Three strictly correlated electrons in a dot of 16 squares

In the continuous plane, the density ρ is constant on unit squares, listed with their lowest corners: A (2,0) 0.25, B (1,1) 0.3, C (2,1) 0.35, D (3,1) 0.25, E (1,2) 0.35, F (2,2) 0.25, G (3,2) 0.1, H (4,2) 0.1, J (1,3) 0.25, K (2,3) 0.1, L (3,3) 0.1, M (0,4) 0.2, P (1,4) 0.1, Q (2,4) 0.1, R (0,5) 0.1, Y (0,6) 0.1. Pairs at distance d repel with w = 1/√(d² + 1). V is the least mean repulsion of any plan, a joint distribution of the 3 positions with density ρ.

Bounds on V are rounded outwards (lower ones down, upper ones up), and the constant κ is rounded up. Gaps come from the printed numbers.

With ∫rρ = (6.35, 8.05) and ∫r²ρ = 44.90, the mean d² of a pair is at most (44.90 − 105.13/3) ≈ 9.86, which would need a fixed centre of mass. As w is falling and convex in d², V ≥ 0.910.

A plan on cell centres becomes a continuous one, with the same distances, when all particles slide together across their cells. This one gives V ≤ 1.120:
probability | cells | d² | repulsion, rounded
0.05 | AEL | 5, 10, 5 | 0.4082 + 0.3015 + 0.4082 = 1.1179
0.2 | AFM | 4, 20, 8 | 0.4472 + 0.2182 + 0.3333 = 0.9987
0.1 | BDJ | 4, 4, 8 | 0.4472 + 0.4472 + 0.3333 = 1.2277
0.05 | BDK | 4, 5, 5 | 0.4472 + 0.4082 + 0.4082 = 1.2636
0.05 | BFR | 2, 17, 13 | 0.5774 + 0.2357 + 0.2673 = 1.0804
0.05 | BGJ | 5, 4, 5 | 0.4082 + 0.4472 + 0.4082 = 1.2636
0.05 | BGP | 5, 9, 8 | 0.4082 + 0.3162 + 0.3333 = 1.0577
0.05 | CEL | 2, 5, 5 | 0.5774 + 0.4082 + 0.4082 = 1.3938
0.1 | CEQ | 2, 9, 5 | 0.5774 + 0.3162 + 0.4082 = 1.3018
0.05 | CEY | 2, 29, 17 | 0.5774 + 0.1826 + 0.2357 = 0.9957
0.1 | CHJ | 5, 5, 10 | 0.4082 + 0.4082 + 0.3015 = 1.1179
0.05 | CKY | 4, 29, 13 | 0.4472 + 0.1826 + 0.2673 = 0.8971
0.05 | DEP | 5, 13, 4 | 0.4082 + 0.2673 + 0.4472 = 1.1227
0.05 | DER | 5, 25, 10 | 0.4082 + 0.1961 + 0.3015 = 0.9058

For a lower bound, take any plan and round each coordinate up or down at random, independently and without bias, to a mesh of spacing h. That adds a variance of h²/6 on average, so if w″ ≤ κ the repulsion rises by at most κh²/6 for each pair and axis, or κh² in all. Here w″ peaks at d² = 1.5, and κ = 0.203 suffices. Whatever the plan, each cell's weight goes equally to its corners, giving node occupations m. So for any potential u on the nodes, the rounded plan costs at least the mesh bound, Σmu + min(repulsion − Σu), minimized over all their configurations. For h = 1, with an optimal u rounded:
y = 0, x = 2, 3: m = 0.0625, 0.0625; u = 0.344, 0.312
y = 1, x = 1, 2, 3, 4: m = 0.075, 0.225, 0.2125, 0.0625; u = 0.419, 0.558, 0.522, 0.344
y = 2, x = 1, 2, 3, 4, 5: m = 0.1625, 0.3125, 0.2375, 0.1125, 0.025; u = 0.553, 0.764, 0.684, 0.42, 0.24
y = 3, x = 1, 2, 3, 4, 5: m = 0.15, 0.2375, 0.1375, 0.075, 0.025; u = 0.534, 0.699, 0.619, 0.413, 0.221
y = 4, x = 0, 1, 2, 3, 4: m = 0.05, 0.1375, 0.1375, 0.075, 0.025; u = 0.247, 0.386, 0.463, 0.43, 0.313
y = 5, x = 0, 1, 2, 3: m = 0.075, 0.1, 0.05, 0.025; u = 0.164, 0.241, 0.261, 0.241
y = 6, x = 0, 1: m = 0.05, 0.05; u = 0.071, 0.118
y = 7, x = 0, 1: m = 0.025, 0.025; u = 0, 0.026
Rounded down, Σmu is 1.4771 and the minimum is −0.4483, with particles at (4, 1), (2, 2) and (2, 4).

Finer meshes, with upper bounds from sliding plans across cells of side h (the best of which stands for V in gap/V), give
h | nodes | mesh bound | κh², rounded up | V ≥ | V ≤ | gap/V | time
1 | 29 | 1.028 | 0.203 | 0.825 | 1.120 | 28% | 0.03 s
1/2 | 89 | 1.058 | 0.051 | 1.007 | 1.080 | 6.8% | 0.1 s
1/3 | 181 | 1.063 | 0.023 | 1.040 | 1.074 | 3.2% | 0.6 s
1/4 | 305 | 1.0660 | 0.0127 | 1.0533 | 1.0714 | 1.7% | 3 s

Averages over the finest plan (uncertified):
one electron in | the others' centre | nearest neighbour
A, around (2.5, 0.5) | (1.9, 3.3) | 2.2
B, around (1.5, 1.5) | (2.5, 3.0) | 2.0
C, around (2.5, 1.5) | (1.9, 3.8) | 1.8
D, around (3.5, 1.5) | (1.6, 3.1) | 2.1
E, around (1.5, 2.5) | (2.4, 3.0) | 1.9
F, around (2.5, 2.5) | (1.5, 2.6) | 2.0
G, around (3.5, 2.5) | (1.4, 2.6) | 2.1
H, around (4.5, 2.5) | (1.7, 2.5) | 2.5
J, around (1.5, 3.5) | (2.8, 2.0) | 2.1
K, around (2.5, 3.5) | (2.1, 2.0) | 2.0
L, around (3.5, 3.5) | (1.9, 1.9) | 2.4
M, around (0.5, 4.5) | (2.5, 1.8) | 2.9
P, around (1.5, 4.5) | (2.5, 1.6) | 2.6
Q, around (2.5, 4.5) | (2.1, 1.8) | 2.6
R, around (0.5, 5.5) | (2.4, 1.9) | 3.3
Y, around (0.5, 6.5) | (2.2, 2.2) | 3.9